Cutting a sawtooth ring of 7 triangles into fragments: lower bounds in the Hubbard model

The 14 sites have one orbital each, and the 21 bonds are 1–2–…–7, 1–7, 1–8, 1–9, 2–8, 2–10, 3–10, 3–11, 4–11, 4–12, 5–12, 5–13, 6–13, 6–14, 7–9 and 7–14. The Hamiltonian is H = −t Σ hᵢⱼ + Σ εᵢnᵢ + U Σ nᵢ↑nᵢ↓, where hᵢⱼ = Σσ (c†ᵢσ cⱼσ + h.c.) hops along a bond. Here t = 1 and U = 4, so energies are in units of t. The site energy εᵢ is 3 on sites 1, 2, 3, 4, 5, 6 and 7, and 0 elsewhere.

We bound E₀, the lowest energy of this finite lattice model with eight electrons, using interacting pieces of at most five sites.

Bounds are rounded outwards (lower ones down, upper ones up), unless marked “about”. Gaps and percentages come from the printed numbers.

From above, the best determinant found, with Sᶻ = 1, gives −4.634 and a matrix-product state of bond dimension 200 gives E₀ ≤ −5.438, with a hopping energy of −14.0. For a lower bound, put xᵢ = nᵢ − 1 and qᵢ = xᵢ²/2. Since Σxᵢ = −6, the on-site terms equal 4Σqᵢ + 3x₁ + 3x₂ + 3x₃ + 3x₄ + 3x₅ + 3x₆ + 3x₇ + 9, and any multiple μ(Σxᵢ + 6) can be subtracted. If H is cut into pieces, E₀ is at least the sum of their lowest eigenvalues, each taken over all electron numbers N and spins S (Anderson's bound).

Start with the stars (a site and its neighbours). A piece that lies inside a larger one is dropped. Each term is shared equally among those of the seven pieces that contain it. Here μ = −1.8, which leaves a constant of 19.8. Like pieces share a row.

piece | how many | N, S | energy ≥
−0.5(h₁₂ + h₁₈ + h₂₃ + h₂₈ + h₂,₁₀ + h₃,₁₀) + (4/3)(q₁ + q₂ + q₃) + 2(q₈ + q₁₀) + 1.6(x₁ + x₂ + x₃) + 0.9(x₈ + x₁₀) | 7 | 2, 0 | −3.995

So E₀ ≥ 19.8 − 7×3.995 = −8.165. The pieces' ground states disagree: ⟨h₁₈⟩ is 0.66 in {1, 2, 3, 8, 10} but 0.93 in {1, 2, 7, 8, 9} (the symmetry-averaged trial state has 0.77), and ⟨q₁⟩ is 0.318 in {1, 2, 7, 8, 9} but 0.408 in {1, 6, 7, 9, 14} (the trial state has 0.350). Moving a little of a term to the piece where it contributes the higher energy raises the sum.

The next table tunes the shares, then adds a free-electron piece that spans the whole graph (its minimum is −Σ|one-electron levels|), and then lets overlapping pieces trade terms Sᵢ·Sⱼ, xᵢxⱼ and longer hops that cancel in the sum. Each entry has its own tuned μ.

pieces | how many | sites in each | equal | tuned | free piece | trades | gap/hopping energy | seconds
bonds | 21 | 2 | −11.40 | −10.89 | −8.09 | −8.09 | 19% | 0.4
stars | 7 | 5 | −7.73 | −6.57 | −6.57 | −6.34 | 6.4% | 0.9
connected triples | 35 | 3 | −11.91 | −9.33 | −7.25 | −7.15 | 12% | 0.8
triangles | 7 | 3 | −9.33 | −9.33 | −7.25 | −7.25 | 13% | 0.1
connected sets of four | 56 | 4 | −10.71 | −7.93 | −7.12 | −6.70 | 9.0% | 1.3

For the stars, the three steps remove 51%, 0% and 10% of the equal shares' gap. Without the free piece, the tuned bonds, connected triples and triangles do worse than simply dropping U, which gives about −8.44.

Here is a whole certificate on the stars, with the shares from the column “trades” rounded. Here μ = −1.1, which leaves a constant of 15.6. Copies are images under the symmetries of H. A piece's slack is its mean in the symmetry-averaged trial state less its bound.

piece | copies | N, S | energy ≥ | slack
−0.5(h₁₂ + h₂₃) + 0.03(h₁₃ + h₁,₁₀ + h₃₈) − 0.11(h₁₈ + h₃,₁₀) − 0.83(h₂₈ + h₂,₁₀) + 0.02h₈,₁₀ + 0.56(q₁ + q₃) + 2.88q₂ + 2(q₈ + q₁₀) + 0.32(x₁ + x₃) + 3.43x₂ + 0.56(x₈ + x₁₀) + 0.07(x₁x₈ + x₃x₁₀) − 0.07(x₂x₈ + x₂x₁₀) − 0.37(S₁·S₈ + S₃·S₁₀) + 0.37(S₂·S₈ + S₂·S₁₀) | 7 | 4, 0 | −2.984 | 0.112
−0.03(h₁₃ + h₁₆ + h₁,₁₀ + h₁,₁₄ + h₂₄ + h₂₇ + h₂₉ + h₂,₁₁ + h₃₅ + h₃₈ + h₃,₁₂ + h₄₆ + h₄,₁₀ + h₄,₁₃ + h₅₇ + h₅,₁₁ + h₅,₁₄ + h₆₉ + h₆,₁₂ + h₇₈ + h₇,₁₃) − 0.06(h₁₈ + h₁₉ + h₂₈ + h₂,₁₀ + h₃,₁₀ + h₃,₁₁ + h₄,₁₁ + h₄,₁₂ + h₅,₁₂ + h₅,₁₃ + h₆,₁₃ + h₆,₁₄ + h₇₉ + h₇,₁₄) − 0.02(h₈₉ + h₈,₁₀ + h₉,₁₄ + h₁₀,₁₁ + h₁₁,₁₂ + h₁₂,₁₃ + h₁₃,₁₄) + 0.03(x₁ + x₂ + x₃ + x₄ + x₅ + x₆ + x₇) − 0.02(x₈ + x₉ + x₁₀ + x₁₁ + x₁₂ + x₁₃ + x₁₄) | 1 | free | −1.150 | 0.215

So E₀ ≥ 15.6 − 7×2.984 − 1.150 = −6.438. The slacks of all copies add up to 0.999, which is this certificate's gap up to rounding, and 78% of that lies in the piece on {1, 2, 3, 8, 10} and its images. The best entry in the table of all the cuts gives −6.34 ≤ E₀ ≤ −5.438.